12 repelling beads joined by 14 springs

Classical beads a to l move in three dimensions. Each of the springs ab, bc, bl, cd, de, dj, dk, ef, fg, fk, fl, gh, hi, hj has the energy r²/2, and each of the 66 pairs of beads adds −ln r, r being their distance. Springs can cross. Enclose the lowest energy E₀.

Bounds are rounded outwards (lower ones down, upper ones up), the best c down, and energies in other dimensions up. Gaps come from the printed bounds.

For any w > 0, −ln r ≥ m(w) − wr²/2 with m = (1 + ln w)/2, and equality at w = 1/r². Giving each pair a weight w leaves Σ m(w) plus a quadratic form in the positions, with the matrix Ω = L − L(w), where L is the springs' graph Laplacian and L(w) that of the weights. So Ω ⪰ 0 proves E₀ ≥ Σ m(w).

Equal weights. The degrees are 1, 3, 2, 4, 2, 4, 2, 3, 1, 2, 2, 2, and det(λ − L) = λ(λ − 2)²(λ − 4)(λ² − 6λ + 6)(λ³ − 6λ² + 8λ − 2)(λ³ − 8λ² + 14λ − 6). Its lowest nonzero root, 0.3249, must cover the eigenvalue 12w of L(w), so w = 0.02707 (rounded down) and E₀ ≥ −86.11.

Paths. There are 14, 22, 16, 11, 2, 1 pairs at graph distances D = 1, 2, 3, 4, 5, 6. Try w = c/D². By Cauchy–Schwarz a pair's r² is at most D times the sum of r² along a shortest path, so it loads each spring there by c/D, shared equally among such paths. The loads, divided by c, are
cd dj fg fl: 1 + 4/2 + 5/3 + (9/2)/4 + 1/5 + (1/2)/6 = 6.075
bc bl gh hj: 1 + 3/2 + (11/3)/3 + 3/4 + 1/5 + (1/2)/6 = 4.7556
ab hi: 1 + 2/2 + 2/3 + 4/4 + 1/5 + 1/6 = 4.0333
de dk ef fk: 1 + 3/2 + (7/3)/3 + (3/2)/4 = 3.6528
Loads up to 1 keep Ω ⪰ 0, so c ≈ 0.1646. The unrounded c gives m ≈ −0.4021, −1.0952, −1.5007, −1.7884, −2.0115, −2.1939 and E₀ ≥ −79.63. Testing Ω directly allows c = 0.2239, for −69.48.

Free weights. E is convex in the Gram matrix of the beads, so its minimum in 11 dimensions is easy to find, and its unrounded distances give the best w, here rounded down.
pairs | D | r | w | m
ab hi | 1 | 1.967 | 0.258 | −0.1774
bc bl gh hj | 1 | 2.123 | 0.221 | −0.2548
cd dj fg fl | 1 | 2.819 | 0.125 | −0.5397
de dk ef fk | 1 | 1.452 | 0.474 | 0.1267
ac al gi ij | 2 | 3.916 | 0.0652 | −0.8651
bd bf dh fh | 2 | 4.710 | 0.045 | −1.0505
ce ck eg ej el gk jk kl | 2 | 3.205 | 0.0973 | −0.6650
cj gl | 2 | 5.635 | 0.0314 | −1.2305
cl gj | 2 | 2.350 | 0.181 | −0.3546
df | 2 | 2.151 | 0.216 | −0.2662
ek | 2 | 1.951 | 0.262 | −0.1697
ad af di fi | 3 | 6.641 | 0.0226 | −1.3949
be bk eh hk | 3 | 4.689 | 0.0454 | −1.0461
bg bj ch hl | 3 | 7.496 | 0.0177 | −1.5171
cf dg dl fj | 3 | 3.606 | 0.0769 | −0.7826
ae ak ei ik | 4 | 6.626 | 0.0227 | −1.3927
ag aj ci il | 4 | 9.444 | 0.0112 | −1.7459
bh | 4 | 9.172 | 0.0118 | −1.7198
cg jl | 4 | 6.106 | 0.0268 | −1.3097
ah bi | 5 | 11.139 | 0.00805 | −1.9110
ai | 6 | 13.107 | 0.00582 | −2.0732
Ω has the diagonal 0.485, 2.064, 1.049, 2.297, 0.265, 2.297, 1.049, 2.064, 0.485, 1.049, 0.265, 1.049, and exact elimination finds only the positive pivots 0.485, 0.928, 0.543, 1.05, 0.126, 0.468, 0.351, 0.823, 0.004, 0.002, 0.002. So E₀ ≥ −61.367. Weights of 14 digits (0.01 s) give −61.296284, and with the best of 150 descents in 3D,
−61.296284 ≤ E₀ ≤ −61.296283.

Relative to the spring energy, which the virial theorem fixes at 33, the gap is 75% with equal weights, 56% with paths, 25% with the best c and under 0.0001% with free weights. The relaxed optimum spans 3 dimensions (numerically), with Σx² = 160, 7.83, 1.90 along its principal axes. The best energies found in 1D (−56.5282) and in 2D (−60.7112) obey the same bound.